Bounds on the magnetization of the Hubbard model on the zigzag ladder at n = 5/6

Spin-½ electrons move on an infinite one-dimensional lattice. The bonds are of two types:
  α (first neighbours): j–(j+1), with t = 1
  β (second neighbours): j–(j+2), with t = 0.5
Each site has four bonds.

  H = −Σ_bonds t T_ij + Σ_sites U d_i,

with T_ij = Σ_σ (c†_iσ c_jσ + h.c.), n_i = n_i↑ + n_i↓ and d_i = n_i↑ n_i↓. Here U = 8. There are n = 5/6 electrons per site. Let m be twice the total Sᶻ per site, and e(m) the lowest energy per site at that m. How large can m be in a ground state, with and without a field term −b m?

Bounds are rounded outwards (lower ones down, upper ones up), the lines' intercepts down and trial values Φ up; a tiny safety margin can shift even round values. Percentages come from the printed numbers, and the percentage of saturation is rounded up.

Lower bounds come from Anderson's argument. In a symmetry-averaged state equivalent terms have equal means, so one cell of H − μ Σ n_i − 2bSᶻ has the same mean as any cluster operator h with the same total coefficient for each type of term. That mean is at least the lowest level of h over all particle numbers. The coefficients are optimized on the sites 0 1 2 3, and then on 0 1 2 3 4 5 6, there with T_ij and S_i·S_j allowed on further pairs (S_i the spin at i), in 3 s a point. Upper bounds are from matrix-product states of bond dimension up to 56. The gap between the two is given relative to the energy 0.706 that the lowest trial state gains over uncorrelated sites, filled at random so as to minimize just the on-site terms. These have energy 0.

At m = 1/6, with sites numbered from 1 as listed, the coefficients on four sites, at μ = 2.31 and b = 0.17, round to
  h = −0.58(T_12 + T_34)/2 − 0.42 T_23 − 0.5(T_13 + T_24)/2 + 2.32(d_1 + d_4)/2 + 5.68(d_2 + d_3)/2 − 0.69(n_1 + n_4)/2 − 1.62(n_2 + n_3)/2 − 0.04(Sᶻ_1 + Sᶻ_4)/2 − 0.3(Sᶻ_2 + Sᶻ_3)/2.
With 0, 1, 2, … electrons the lowest levels are about 0.00, −1.55, −2.52, −2.782, −2.778, −2.05, −1.09, 0.85, 3.38. The proved minimum gives e ≥ −2.7817 + 2.31 × 5/6 + 0.17 × 1/6 ≥ −0.829. A separate certificate, not shown, has less rounded coefficients, and its own minimum over all particle numbers gives −0.827.

At m = 2/3, the coefficients on four sites, at μ = 0.24 and b = 1.26, round to
  h = −0.5(T_12 + T_34)/2 − 0.5 T_23 − 0.5(T_13 + T_24)/2 + 2.89(d_1 + d_4)/2 + 5.11(d_2 + d_3)/2 − 0.11(n_1 + n_4)/2 − 0.13(n_2 + n_3)/2 − 0.77(Sᶻ_1 + Sᶻ_4)/2 − 1.75(Sᶻ_2 + Sᶻ_3)/2.
The levels are about 0.00, −1.25, −1.499, −1.502, −1.500, −0.15, 1.43, 4.09, 7.52. The proved minimum gives e ≥ −1.5016 + 0.24 × 5/6 + 1.26 × 2/3 ≥ −0.462. A separate certificate with less rounded coefficients gives −0.460.

The table's other lower bounds, including all those on 7 sites, come from separate certificates that are not shown. Unless stated otherwise, what follows uses the better lower bound in each row. Full polarization is m = 5/6. Each certificate holds at every m, as a line of slope b below e(m).
m | lower bound, 4 sites | lower bound, 7 sites | upper bound | gap | the better bound's line
0 | −0.840 | −0.760 | −0.706 | 7.6% | −0.76 + 0.001m
1/6 | −0.827 | −0.725 | −0.676 | 6.9% | −0.788 + 0.375m
1/3 | −0.760 | −0.649 | −0.603 | 6.5% | −0.822 + 0.518m
1/2 | −0.626 | −0.551 | −0.519 | 4.5% | −0.901 + 0.699m
2/3 | −0.460 | −0.412 | −0.388 | 3.4% | −1.046 + 0.951m
5/6 | −0.251 | −0.251 | −0.244 | 0.99% | –
At full polarization any large enough b will do, so no line is listed.

Without a field, no line may lie above a trial energy at the ground state's m. Here the state with m = 0 reaches −0.706, so m ≤ (−0.706 + 0.788)/0.375 ≤ 0.22. That is 27% of saturation at most. By convexity and spin reversal e(0) is the minimum, so full polarization costs at least −0.251 + 0.706 = 0.455 and at most −0.244 + 0.760 = 0.516 per site. To beat the state with m = 2/3, saturation needs b ≥ (−0.251 + 0.388)/(1/6) ≥ 0.822.

In a field, m minimizes e − bm. A line a + sm and a trial value Φ of e − bm then require a + (s − b)m ≤ Φ.
  At b = 0.2 the state with m = 1/6 reaches −0.709, so m ≤ (−0.709 + 0.822)/(0.518 − 0.2) ≤ 0.36.
  At b = 0.4 the state with m = 1/6 reaches −0.742, so m ≤ (−0.742 + 0.901)/(0.699 − 0.4) ≤ 0.54.
  At b = 0.6 the state with m = 1/2 reaches −0.819, so m ≥ (−0.819 + 0.788)/(0.375 − 0.6) ≥ 0.13 and m ≤ (−0.819 + 1.046)/(0.951 − 0.6) ≤ 0.65.
  At b = 0.8 the state with m = 2/3 reaches −0.921, so m ≥ (−0.921 + 0.822)/(0.518 − 0.8) ≥ 0.35 and m ≤ (−0.921 + 1.046)/(0.951 − 0.8) ≤ 0.83.

Convexity also brackets the field that holds a given m between chords (lower limits under 0.01 are left out):
  m = 1/6: b ≤ (−0.519 + 0.725)/(1/3) ≤ 0.62
  m = 1/3: b ≥ (−0.649 + 0.706)/(1/3) ≥ 0.17 and b ≤ (−0.519 + 0.649)/(1/6) ≤ 0.78
  m = 1/2: b ≥ (−0.551 + 0.676)/(1/3) ≥ 0.37 and b ≤ (−0.244 + 0.551)/(1/3) ≤ 0.93
  m = 2/3: b ≥ (−0.412 + 0.519)/(1/6) ≥ 0.64 and b ≤ (−0.244 + 0.412)/(1/6) ≤ 1.01